The saturation field of the two-orbital Kanamori model on the trellis lattice

Spin-½ electrons move on an infinite two-dimensional lattice with sites A and B in each cell. Each site i also has a second orbital, labelled i′. Each cell's bonds, with the far end's cell offset in brackets, are of three types:
  α (legs): A–A(1,0), B–B(1,0), with t = 1, t′ = 0.2
  β (rungs): A–B, with t = 1, t′ = 0.2
  γ (between ladders): B–A(0,1), B–A(1,1), with t = 0.25, t′ = 0.05
Each site has five bonds.

  H = Σ_bonds [−t T_ij − t′ T_i′j′] + Σ_sites [U d_i + U₂ d_i′ + ε′ n_i′ + U′ n_i n_i′ − J_H(2 S_i·S_i′ + (1/2) n_i n_i′ − P_ii′)],

with T_ij = Σ_σ (c†_iσ c_jσ + h.c.), n_i = n_i↑ + n_i↓, d_i = n_i↑ n_i↓, S_i the spin at i and P_ij = c†_i↑ c†_i↓ c_j↓ c_j↑ + h.c. Here U = 8, U₂ = 8, ε′ = 1, U′ = 4 and J_H = 2. There are n = 2 electrons per site, or 4 per cell. A field adds −ω times the total Sᶻ. What is the least ω = ω_c at which the state with all spins up is a ground state?

Bounds are rounded outwards (lower ones down, upper ones up), and Lanczos's values of Δ up. Percentages come from the printed bounds.

A lower bound on ω_c. The polarized state cannot hop, and is an eigenstate of H with energy 3 per site. If one flipped spin changes H by Δ, a dilute gas of them wins for ω < −Δ. Apply 3 S⁻_A + 2 S⁻_A′ − 3 S⁻_B − 2 S⁻_B′, summed over the cells R with phase exp(ik·R) at k = (π, 0). Lanczos's recursion from this state has the diagonal elements 2/13, ≈10.511, ≈9.9994, ≈9.2015, ≈9.0014 and squared couplings ≈9.2233, ≈12.864, ≈10.667, ≈13.136. Numbers marked ≈ are rounded from exact fractions, which the later steps use. Two vectors give Δ ≤ −0.6710, and further ones −0.7614, −0.7724 and −0.7744.
A larger basis has every configuration, up to translation, that H reaches in a few steps from a flip within one site. With 128 of them, the lowest Δ is about −0.242 at k = (0, 0), −0.228 at (0, π/2), −0.213 at (0, π), −0.631 at (2π/3, −2π/3), −0.617 at (2π/3, 2π/3), −0.766 at (π, 0) and −0.766 at (π, π/2). At k = (π, π/2) the proved bounds are:
steps | configurations | ω_c is at least
1 | 48 | 0.6734
2 | 128 | 0.7655
3 | 248 | 0.7740
4 | 408 | 0.7747
6 | 848 | 0.7748
The flip can also fall apart. A hole at k = (π, 0) changes H by at most −5.0000, and a distant down electron at k = (0, 0) by at most 8.5000, which together prove nothing.

An upper bound. Spread the terms of one cell of H − ωSᶻ − μ Σ (n_i + n_i′) over equivalent places in a cluster operator h, or in several (I, II, …). The whole is then a positive sum of symmetric copies of these, so if all spins up is lowest in each, it is an exact ground state. The table has the least ω for which this was proved, with each type of term's total shared equally and with the shares optimized. In equal sharing, each of several clusters counts once for every symmetric copy that it has per cell. All sites are equivalent. Sites are named by position, so B10 is site B of cell (1,0).
row | sites | bonds | equal weights | optimized | excess over 0.7748 | seconds
(a) | A00 A10; A00 B00; B00 A01 | 1α; 1β; 1γ | 5.171 | 2.726 | 252% | 0.4
(b) | A00 B00 A10; B00 A01 A11 | 1α 1β; 1α 2γ | 2.636 | 1.693 | 119% | 4

Row (b) is best, and equal weights reach only 2.636. Result: 0.7748 ≤ ω_c ≤ 1.693. So no larger complex can lie more than 0.9182 per flip below the best of the trial states. The upper bound comes from row (b), by a separate certificate that is not shown.